Choosing operators to bound an observable: 4 electrons in 4 orbitals of the molecule [CH3][Ca][SiH3] with its C–Ca bond stretched to 5.75 Å

The molecule CH₆CaSi (SMILES [CH3][Ca][SiH3]), with its C–Ca bond stretched from 2.32 to 5.75 Å. Bond lengths in Å: Ca–Si 2.72. We keep 4 electrons in 4 localized RHF/def2-SVP orbitals, and freeze the other 42. Filled in the mean field: 1 = σ(Ca–Si), 2 = σ(C–Ca). Empty: 3 = σ*(C–Ca–Si), 4 = p(Ca).

Let a_p and b_p remove an up and a down electron from orbital p, and E_pq = a_p†a_q + b_p†b_q. Then H = Σ h_pq E_pq + ½ Σ (pq|rs) (E_pq E_rs − δ_qr E_ps) is defined by these rounded integrals, with h_pq = h_qp and (pq|rs) = (qp|rs) = (rs|pq). Any others are set to zero. That can drop small repulsion integrals. With that and the rounding, this H is only a model of the active space. Energies are in millihartree.
h11 = −1049, h22 = −776, h33 = −688, h44 = −523, h12 = −3, h13 = −38, h14 = −22, h23 = −42, h24 = 44, h34 = 31
(11|11) = 420, (11|22) = 106, (11|33) = 198, (11|44) = 215, (22|22) = 345, (22|33) = 210, (22|44) = 148, (33|33) = 198, (33|44) = 180, (44|44) = 212
(12|12) = 3, (13|13) = 27, (14|14) = 18, (23|23) = 96, (24|24) = 27, (34|34) = 39
(11|12) = −2, (11|13) = 61, (11|14) = 18, (11|23) = −41, (11|24) = −2, (11|34) = 65, (22|12) = −15, (22|13) = −18, (22|14) = 5, (22|23) = 121, (22|24) = −43, (22|34) = −54, (33|12) = −2, (33|14) = 4, (33|23) = 22, (33|24) = −11, (33|34) = −7, (44|12) = 5, (44|13) = 4, (44|14) = 4, (44|23) = −28, (44|24) = 21, (44|34) = −3
(12|13) = −3, (12|14) = −3, (12|23) = −13, (12|24) = 6, (13|14) = 17, (13|23) = −6, (13|24) = −2, (13|34) = 18, (14|23) = 4, (23|24) = −42, (23|34) = −27, (24|34) = −3

E₀ is the lowest energy of this finite-basis H for 4 electrons with total spin 0. ⟨H⟩ is linear in the moments γ_pq = ⟨E_pq⟩ and Γ(pq|rs) = ⟨E_pq E_rs⟩ − δ_qr γ_ps, the spin-free one- and two-electron reduced density matrices (RDMs). As H is real, we can take the state to be real, with γ_pq = γ_qp and Γ(pq|rs) = Γ(rs|pq) = Γ(qp|sr). Minimizing ⟨H⟩ over all values of the moments that meet a chosen set of necessary conditions is a semidefinite program, and gives a lower bound (the variational 2-RDM method, or bootstrap).

Our operators are the excitations E_pq, the triplet excitations M_pq = √6 b_p†a_q, the singlet pairs S_pq = b_q a_p + b_p a_q, the triplet pairs T_pq = √6 a_q a_p, the hole pairs S† and T†, and c_p = √2 a_p and c†. The square roots only clear fractions. Averaging a state over all directions of its spin leaves γ and Γ unchanged, so we always do so, for trial states too. Then γ and Γ determine the averages of our operators' products. Normal ordering gives
⟨E_pq†E_rs⟩ = δ_pr γ_qs + Γ(qp|rs)
⟨M_pq†M_rs⟩ = 3δ_pr γ_qs − Γ(qp|rs) − 2Γ(qs|rp)
⟨S_pq†S_rs⟩ = Γ(pr|qs) + Γ(ps|qr)
⟨T_pq†T_rs⟩ = Γ(pr|qs) − Γ(ps|qr)
For holes, add 2δ_pq w_rs + 2δ_rs w_pq − δ_ps w_rq − δ_rq w_ps to each Γ(pq|rs), where w = δ − γ.

The N-representability conditions that we impose are:
- Sum rules, two for the number of electrons and one for the total spin: Σ γ_pp = 4, Σ_r Γ(pq|rr) = 3γ_pq and Σ_r Γ(pr|rq) = 0.
- Box bounds: 0 ≤ γ_pp ≤ 2, 0 ≤ Γ(pp|qq) ≤ 4, and any other γ is within ±1 and Γ within ±2.
- ⟨A†A⟩ ≥ 0 for each single operator A above.
- The square O†O has ⟨O†O⟩ ≥ 0 for every real combination O of the operators in a chosen basis, so that their moment matrix ⟨A†B⟩ is positive semidefinite. It has a block for each type of operator, and the constant 1 counts as type E. Complete blocks give the P (S, T), Q (S†, T†) and G (E, M) conditions.

This H is small enough to diagonalize, so we do that first. To make a trial state, we take the main kets of the exact lowest state, and optimize and round their amplitudes. This trial state, which we don't normalize, gives an upper bound. In its kets, pq creates the singlet pair a_p†b_q† + a_q†b_p†, and pp creates a_p†b_p†.
ψ = 100|11 22⟩ − 44|11 33⟩ + 21|11 34⟩ − 19|11 23⟩ + 10|11 24⟩ − 10|11 44⟩ − 4|12 33⟩ − 3|22 33⟩ − 2|22 34⟩ − 2|22 44⟩ + 2|33 44⟩ − |14 23⟩ − |24 33⟩
Its energy is U ≈ −2531.499, and its correlation energy, counted from its first ket, is 64. The orbitals hold 1.99, 1.51, 0.40 and 0.09 electrons, each rounded separately. By the gap we mean U minus the lower bound, and by a gain or loss a rise or fall of the lower bound. We also solve with complete blocks beforehand, and use that bound and E₀ to judge our progress and decide when to stop.

We want to bound X = Γ(23|23) in the lowest state with this number and spin. It is twice the amplitude for moving a pair between orbitals 2 and 3, and is −0.634 in ψ. That lowest state has ⟨H⟩ ≤ U, so we add that to the conditions, and find the least and the greatest X that they allow. We start from an empty basis, and add 20 operators by a greedy search for the energy's bound. That gives this basis:
Complete blocks: S
Block S†: all but S24†, S33†, S34† and S44†
Block T: all but T23 and T24

We first find the interval that complete blocks allow, so that we can stop if ours gets nearly as narrow. At each step we look for single operators or groups of up to three that would rule out the solution at either end, and shortlist them by cheap estimates that use ψ. We try each candidate by solving for both ends again, and keep the one that narrows the interval most per operator. Those that we show or work through are picked afterwards: the winner, the best for each end and for the energy, and a sample that favours the better ones. We give each with the lowest eigenvalue that its block would have at each end's solution, and with what it would gain for the energy's own lower bound. The ends are rounded outwards, and their rises and falls follow from the rounded ends. Choices are made before rounding, and ties or very near ties are broken arbitrarily. Gains, losses and computed bounds follow from the rounded gaps, so a very small gain or loss shows as zero. Moments, matrix entries, weights and other diagnostics are each rounded from unrounded values, so they can disagree in the last digits, or show as zero when small. Numbers are computed in floating point unless they are called proved. Proved bounds are also rounded outwards, and the proof rounds U up. By the minimizer we mean the optimal moments, taken near their analytic centre if they aren't unique.

Step 1. Now −1.07 ≤ X ≤ 0.48, and the gap is 82.9. We try 13 candidates, and show 10.
The solution with the least X has Γ(12|43) = −2 (−0.03 in ψ; coefficient 0 in ⟨H⟩) and Γ(13|42) = 1.94 (0.01 in ψ; coefficient −4 in ⟨H⟩, counting every term with this moment). For A = T23† and B = T14†,
⟨A†A⟩ = 6 − 3γ22 − 3γ33 + Γ(22|33) − Γ(23|32) = 0.11
⟨A†B⟩ = Γ(12|43) − Γ(13|42) = −3.94, ⟨B†B⟩ = 6 − 3γ11 − 3γ44 + Γ(11|44) − Γ(14|41) = 1.58
So O = A + 0.8B has ⟨O†O⟩ = −5.2, against 0.23 in ψ.
add | eigenvalue at the least X | at the greatest | rise of the least X | fall of the greatest | gain for the energy
E12, E43 | −1.2 | −1.7 | 0.02 | 0.12 | 13.0
E21, E34 | −1.7 | −1.6 | 0.03 | 0.11 | 12.3
M23, M32 | −1.1 | 0.74 | 0.07 | 0.00 | 0.0
S24† | −0.37 | −0.74 | 0.04 | 0.25 | 11.5
S33† | −1.3 | −0.49 | 0.07 | 0.05 | 6.3
S34† | −0.16 | −0.24 | 0.03 | 0.16 | 12.9
T23 | −4.4 | −5.6 | 0.02 | 0.13 | 11.6
T24 | −4.6 | −5.7 | 0.04 | 0.19 | 19.2
T13†, T24† | −3.5 | −3.6 | 0.03 | 0.14 | 15.0
T14†, T23† | −3.2 | −3.1 | 0.01 | 0.05 | 7.1
We keep S24†, which puts a singlet pair into σ(C–Ca) and p(Ca).

Step 2. Now −1.025 ≤ X ≤ 0.221, and the gap is 71.4. We try 11 candidates, and show 8.
The solution with the greatest X has Γ(12|44) = −1.96 (0.00 in ψ; coefficient 10 in ⟨H⟩), Γ(14|42) = 1.93 (−0.01 in ψ; coefficient 0 in ⟨H⟩), Γ(11|44) = 0.20, Γ(14|41) = −0.14, Γ(22|44) = 0.08 and Γ(24|42) = 0.08. For O = T14 + T24,
⟨O†O⟩ = [Γ(11|44) − Γ(14|41)] + [Γ(22|44) − Γ(24|42)] + 2[Γ(12|44) − Γ(14|42)] = 0.34 + 0.00 − 7.78 = −7.44, against 0.30 in ψ.
add | at the least | at the greatest | rise | fall | energy
E12, E43 | −1.2 | −1.6 | 0.023 | 0.128 | 13.9
E14, E23 | −1.7 | −1.8 | 0.032 | 0.141 | 15.1
S33† | −1.1 | −0.47 | 0.034 | 0.089 | 4.6
S44† | −0.025 | −0.046 | 0.001 | 0.021 | 1.4
T23 | −4.5 | −5.0 | 0.025 | 0.106 | 11.7
T24 | −4.6 | −5.4 | 0.058 | 0.220 | 25.9
T13†, T23† | −2.7 | −3.7 | 0.006 | 0.036 | 3.8
T14†, T23† | −3.3 | −3.7 | 0.015 | 0.069 | 7.5
We keep T24, which takes a triplet pair from σ(C–Ca) and p(Ca).

Step 3. Now −0.967 ≤ X ≤ 0.001, and the gap is 45.5. We try 10 candidates, and show 6.
The solution with the greatest X has Γ(13|42) = 2 (0.01 in ψ; coefficient −4 in ⟨H⟩), Γ(12|43) = −2 (−0.03 in ψ; coefficient 0 in ⟨H⟩), Γ(11|44) = 0.31, Γ(14|41) = −0.18, Γ(22|33) = 0.21 and Γ(23|32) = −0.04. For O = T14 + T23,
⟨O†O⟩ = [Γ(11|44) − Γ(14|41)] + [Γ(22|33) − Γ(23|32)] + 2[Γ(12|43) − Γ(13|42)] = 0.49 + 0.25 − 8.00 = −7.26, against 0.22 in ψ.
add | at the least | at the greatest | rise | fall | energy
E23, E32 | −0.32 | 0.39 | 0.028 | 0.000 | 0.0
S33† | −1.1 | −0.41 | 0.057 | 0.067 | 9.3
S34† | −0.16 | −0.16 | 0.057 | 0.096 | 15.9
S44† | −0.031 | −0.074 | 0.002 | 0.038 | 2.2
T23 | −3.5 | −4.2 | 0.102 | 0.272 | 28.5
T14†, T23† | −3.2 | −3.6 | 0.021 | 0.076 | 7.2
We keep T23, which takes a triplet pair from σ(C–Ca) and σ*(C–Ca–Si).

Step 4. Now −0.865 ≤ X ≤ −0.271, and the gap is 17.02. We try 11 candidates, and show 8.
The solution with the least X has Γ(22|22) = 1.20 (1.44 in ψ), Γ(23|23) = −0.86 (−0.63 in ψ; coefficient 96 in ⟨H⟩), γ22 = 1.59 (1.51 in ψ), γ33 = 0.67 and Γ(33|33) = 0.63. For O = S22† + 0.5 S33†,
⟨O†O⟩ = [4 − 4γ22 + 2Γ(22|22)] + 0.25[4 − 4γ33 + 2Γ(33|33)] + 2Γ(23|23) = 0.04 + 0.65 − 1.72 = −1.03, against 0.31 in ψ.
add | at the least | at the greatest | rise | fall | energy
E11, E22, E34 | −0.24 | −0.091 | 0.046 | 0.022 | 5.27
E23, E32 | −0.18 | 0.34 | 0.021 | 0.000 | 0.00
E23, E32, E43 | −0.27 | 0.33 | 0.023 | 0.000 | 0.00
M12, M13 | −0.14 | −0.25 | 0.015 | 0.091 | 6.60
M12, M13, M14 | −0.15 | −0.36 | 0.017 | 0.102 | 7.89
S33† | −1.0 | −0.34 | 0.082 | 0.125 | 10.06
S34† | −0.19 | −0.26 | 0.053 | 0.103 | 8.32
S44† | −0.061 | −0.024 | 0.008 | 0.015 | 0.77
We keep S33†, which puts a singlet pair into σ*(C–Ca–Si).

Step 5. Now −0.783 ≤ X ≤ −0.396, and the gap is 6.96. We try 10 candidates, and show 9.
The solution with the greatest X has Γ(11|11) = 1.90 (1.99 in ψ) and Γ(13|14) = −0.17 (−0.04 in ψ; coefficient 34 in ⟨H⟩). For A = S11†, B = S22† and C = S34†,
⟨A†A⟩ = 4 − 4γ11 + 2Γ(11|11) = 0.02
⟨A†B⟩ = 2Γ(12|12) = 0.02, ⟨B†B⟩ = 4 − 4γ22 + 2Γ(22|22) = 0.54
⟨A†C⟩ = 2Γ(13|14) = −0.34, ⟨B†C⟩ = 2Γ(23|24) = 0.71, ⟨C†C⟩ = 2 − γ33 − γ44 + Γ(33|44) + Γ(34|43) = 1.79
So O = A − 0.4B + 0.3C has ⟨O†O⟩ = −0.12, against 0.083 in ψ.
add | at the least | at the greatest | rise | fall | energy
E14, E23, E32 | −0.094 | −0.077 | 0.009 | 0.024 | 0.87
E14, E24, E32 | −0.033 | −0.092 | 0.005 | 0.032 | 0.73
M11, M12, M13 | −0.013 | −0.10 | 0.002 | 0.040 | 0.66
M12, M13 | −0.010 | −0.079 | 0.002 | 0.034 | 0.57
M12, M13, M14 | −0.034 | −0.082 | 0.004 | 0.034 | 0.71
M12, M13, M22 | −0.036 | −0.11 | 0.006 | 0.052 | 1.32
M14, M33, M41 | −0.039 | 0.090 | 0.003 | 0.000 | 0.00
S34† | −0.10 | −0.16 | 0.029 | 0.093 | 3.15
S44† | −0.045 | −0.033 | 0.012 | 0.019 | 1.02
We keep S34†, which puts a singlet pair into σ*(C–Ca–Si) and p(Ca).

Step 6. Now −0.754 ≤ X ≤ −0.489, and the gap is 3.81. We try 7 candidates, and show 5.
The solution with the greatest X has Γ(14|23) = −0.22 (−0.03 in ψ; coefficient 8 in ⟨H⟩), γ22 = 1.63, γ33 = 0.29, γ44 = 0.103, Γ(14|32) = −0.011, Γ(14|41) = −0.089, Γ(23|23) = −0.49 and Γ(23|32) = 0.04. For O = E14 + 0.3 E23 + 0.2 E32,
⟨O†O⟩ = [γ44 + Γ(14|41)] + 0.09[γ33 + Γ(23|32)] + 0.04[γ22 + Γ(23|32)] + 0.6Γ(14|32) + 0.4Γ(14|23) + 0.12Γ(23|23) = 0.014 + 0.030 + 0.067 − 0.007 − 0.088 − 0.059 = −0.043, against 0.025 in ψ.
add | at the least | at the greatest | rise | fall | energy
E14, E23, E32 | −0.074 | −0.040 | 0.010 | 0.015 | 0.62
E14, E32 | −0.0053 | −0.015 | 0.000 | 0.008 | 0.14
E14, E32, E41 | −0.026 | −0.029 | 0.010 | 0.019 | 0.84
M14, M22, M41 | −0.039 | −0.0058 | 0.003 | 0.001 | 0.15
S44† | −0.054 | −0.052 | 0.023 | 0.028 | 1.36
We keep S44†, which puts a singlet pair into p(Ca).

Step 7. Now −0.731 ≤ X ≤ −0.517, and the gap is 2.448. We try 17 candidates, and show 10.
The solution with the greatest X has Γ(11|22) = 3.23 (3.01 in ψ). For A = M11 and B = M12,
⟨A†A⟩ = 3γ11 − 3Γ(11|11) = 0.005
⟨A†B⟩ = 3γ12 − 3Γ(11|12) = 0.016, ⟨B†B⟩ = 3γ22 − 2Γ(11|22) − Γ(12|21) = 0.009
So O = A − 0.9B has ⟨O†O⟩ = −0.017, against 0.0080 in ψ.
add | at the least | at the greatest | rise | fall | energy
E12, E14, E34 | −0.0033 | −0.0033 | 0.001 | 0.001 | 0.085
E13, E42 | 0.0003 | −0.0076 | 0.000 | 0.002 | 0.011
E14, E23, E32 | −0.042 | −0.025 | 0.009 | 0.011 | 0.416
E14, E24, E32 | −0.023 | −0.024 | 0.007 | 0.012 | 0.385
E14, E32 | −0.0063 | −0.0079 | 0.002 | 0.005 | 0.137
E14, E32, E42 | −0.0067 | −0.0087 | 0.002 | 0.006 | 0.149
M11, M12 | −0.00063 | −0.0085 | 0.000 | 0.002 | 0.004
M14, M22 | −0.0091 | 0.015 | 0.000 | 0.000 | 0.000
M14, M22, M23 | −0.054 | −0.025 | 0.002 | 0.001 | 0.068
M33, M34 | 0.0041 | −0.0085 | 0.000 | 0.002 | 0.000
We keep E14, E23 and E32.

Step 8. Now −0.722 ≤ X ≤ −0.528, and the gap is 2.032. We try 20 candidates, and show 8.
The solution with the greatest X has Γ(12|21) = −1.60 (−1.50 in ψ; coefficient 3 in ⟨H⟩) and Γ(14|23) = −0.12 (−0.03 in ψ; coefficient 8 in ⟨H⟩). For A = E14, B = E12, C = E23 and D = E32,
⟨A†A⟩ = γ44 + Γ(14|41) = 0.0111
⟨A†B⟩ = γ24 + Γ(12|41) = 0.0018, ⟨B†B⟩ = γ22 + Γ(12|21) = 0.006
⟨A†C⟩ = Γ(14|32) = 0.017, ⟨B†C⟩ = Γ(12|32) = 0.001, ⟨C†C⟩ = γ33 + Γ(23|32) = 0.35
⟨A†D⟩ = Γ(14|23) = −0.119, ⟨B†D⟩ = Γ(12|23) = 0.056, ⟨C†D⟩ = Γ(23|23) = −0.53, ⟨D†D⟩ = γ22 + Γ(23|32) = 1.65
So O = A − 0.9B + 0.2C + 0.2D has ⟨O†O⟩ = −0.011, against 0.023 in ψ.
add | at the least | at the greatest | rise | fall | energy
E12 | −0.0088 | −0.0069 | 0.008 | 0.009 | 0.352
E22 | −0.013 | −0.0093 | 0.005 | 0.007 | 0.251
E22, E34 | −0.029 | −0.020 | 0.016 | 0.018 | 0.673
E31 | −0.0015 | −0.0017 | 0.001 | 0.002 | 0.062
E33 | −0.011 | −0.0088 | 0.007 | 0.011 | 0.344
E34 | −0.011 | −0.0083 | 0.007 | 0.010 | 0.334
E43 | −0.00010 | −0.000071 | 0.000 | 0.000 | 0.001
E44 | −0.000094 | −0.00018 | 0.000 | 0.000 | 0.002
We keep E12, which moves an electron from σ(C–Ca) to σ(Ca–Si).

Step 9. Now −0.714 ≤ X ≤ −0.537, and the gap is 1.680. We try 19 candidates, and show 6.
The solution with the greatest X has Γ(14|23) = −0.11 (−0.03 in ψ; coefficient 8 in ⟨H⟩) and Γ(14|43) = −0.024 (−0.003 in ψ; coefficient 0 in ⟨H⟩). For A = E14, B = E34, C = E23 and D = E32,
⟨A†A⟩ = γ44 + Γ(14|41) = 0.0107
⟨A†B⟩ = Γ(14|43) = −0.0240, ⟨B†B⟩ = γ44 + Γ(34|43) = 0.153
⟨A†C⟩ = Γ(14|32) = 0.0255, ⟨B†C⟩ = Γ(23|43) = −0.055, ⟨C†C⟩ = γ33 + Γ(23|32) = 0.36
⟨A†D⟩ = Γ(14|23) = −0.1138, ⟨B†D⟩ = γ24 + Γ(23|34) = 0.036, ⟨C†D⟩ = Γ(23|23) = −0.538, ⟨D†D⟩ = γ22 + Γ(23|32) = 1.65
So O = A + 0.2B + 0.1C + 0.1D has ⟨O†O⟩ = −0.0019, against 0.010 in ψ.
add | at the least | at the greatest | rise | fall | energy
E22 | −0.011 | −0.0078 | 0.008 | 0.008 | 0.290
E22, E33 | −0.019 | −0.012 | 0.010 | 0.010 | 0.366
E22, E33, E42 | −0.030 | −0.020 | 0.011 | 0.010 | 0.388
E33 | −0.0030 | −0.0026 | 0.001 | 0.002 | 0.044
E34 | −0.0030 | −0.0021 | 0.001 | 0.001 | 0.037
E41 | −0.0023 | −0.0019 | 0.002 | 0.003 | 0.095
We keep E22, which counts the electrons in σ(C–Ca).

Step 10. Now −0.706 ≤ X ≤ −0.545, and the gap is 1.390. We try 19 candidates, and show 8.
The solution with the greatest X has Γ(13|24) = 0.16 (0.01 in ψ; coefficient −4 in ⟨H⟩) and γ33 = 0.32 (0.40 in ψ). For A = E24, B = E23 and C = E31,
⟨A†A⟩ = γ44 + Γ(24|42) = 0.111
⟨A†B⟩ = γ34 + Γ(23|42) = −0.189, ⟨B†B⟩ = γ33 + Γ(23|32) = 0.361
⟨A†C⟩ = Γ(13|24) = 0.157, ⟨B†C⟩ = Γ(13|23) = 0.09, ⟨C†C⟩ = γ11 + Γ(13|31) = 1.68
So O = A + 0.5B − 0.1C has ⟨O†O⟩ = −0.011, against 0.010 in ψ.
add | at the least | at the greatest | rise | fall | energy
1 | −0.0039 | −0.0018 | 0.001 | 0.001 | 0.041
E11 | −0.0037 | −0.0016 | 0.001 | 0.001 | 0.037
E13 | −0.00089 | −0.0051 | 0.000 | 0.004 | 0.057
E13, E33 | −0.0080 | −0.010 | 0.007 | 0.015 | 0.335
E24, E31 | −0.0044 | −0.017 | 0.002 | 0.014 | 0.144
E33 | −0.0046 | −0.0027 | 0.002 | 0.002 | 0.076
E33, E41 | −0.0085 | −0.0058 | 0.006 | 0.005 | 0.203
E33, E41, E42 | −0.017 | −0.012 | 0.006 | 0.006 | 0.217
We keep E13 and E33.

Step 11. Now −0.6985 ≤ X ≤ −0.5601, and the gap is 1.055. We try 16 candidates, and show 9.
The solution with the least X has Γ(12|24) = 0.05 (0.00 in ψ; coefficient 12 in ⟨H⟩) and γ44 = 0.086 (0.094 in ψ). For A = M14 and B = M22,
⟨A†A⟩ = 3γ44 − 2Γ(11|44) − Γ(14|41) = 0.0140
⟨A†B⟩ = −2Γ(12|24) − Γ(14|22) = −0.062, ⟨B†B⟩ = 3γ22 − 3Γ(22|22) = 0.18
So O = A + 0.3B has ⟨O†O⟩ = −0.0070, against 0.023 in ψ.
add | at the least | at the greatest | rise | fall | energy
1 | −0.0016 | −0.00090 | 0.0011 | 0.0008 | 0.028
E11 | −0.0014 | −0.00062 | 0.0010 | 0.0006 | 0.026
E21 | −0.00029 | −0.00017 | 0.0004 | 0.0003 | 0.011
E24, E31, E42 | −0.0069 | −0.015 | 0.0053 | 0.0096 | 0.159
E31 | −0.0011 | −0.0024 | 0.0010 | 0.0023 | 0.051
E41, E42 | −0.0077 | −0.011 | 0.0020 | 0.0045 | 0.066
E41, E42, E43 | −0.010 | −0.015 | 0.0053 | 0.0121 | 0.222
E42, E43 | −0.0059 | −0.0092 | 0.0030 | 0.0074 | 0.129
M14, M22 | −0.0061 | 0.012 | 0.0002 | 0.0000 | 0.000
We keep E41, E42 and E43.

We have added 16 operators. We stop here to keep the program small. A greedy search for the energy's bound, in which we allow larger groups, would have added the same ones.
basis | least X | greatest X | energy's gap
chosen for X | −0.694 | −0.572 | 0.833
complete | −0.675 | −0.590 | 0.410

For a proof, we bound H + fX from below with our basis, where 1/|f| is about the multiplier of the energy condition at each end. The certificates, rounded to rational numbers and verified in exact arithmetic, prove that in every state with this number and spin:
⟨H⟩ + 31X ≥ −2552.99, so ⟨H⟩ ≤ −2531.49 gives X ≥ −0.694.
⟨H⟩ − 25X ≥ −2517.20, so ⟨H⟩ ≤ −2531.49 gives X ≤ −0.571.
So we have proved −0.694 ≤ X ≤ −0.571 in the lowest state of this H with this number and spin. The exact state from our earlier diagonalization has X ≈ −0.634.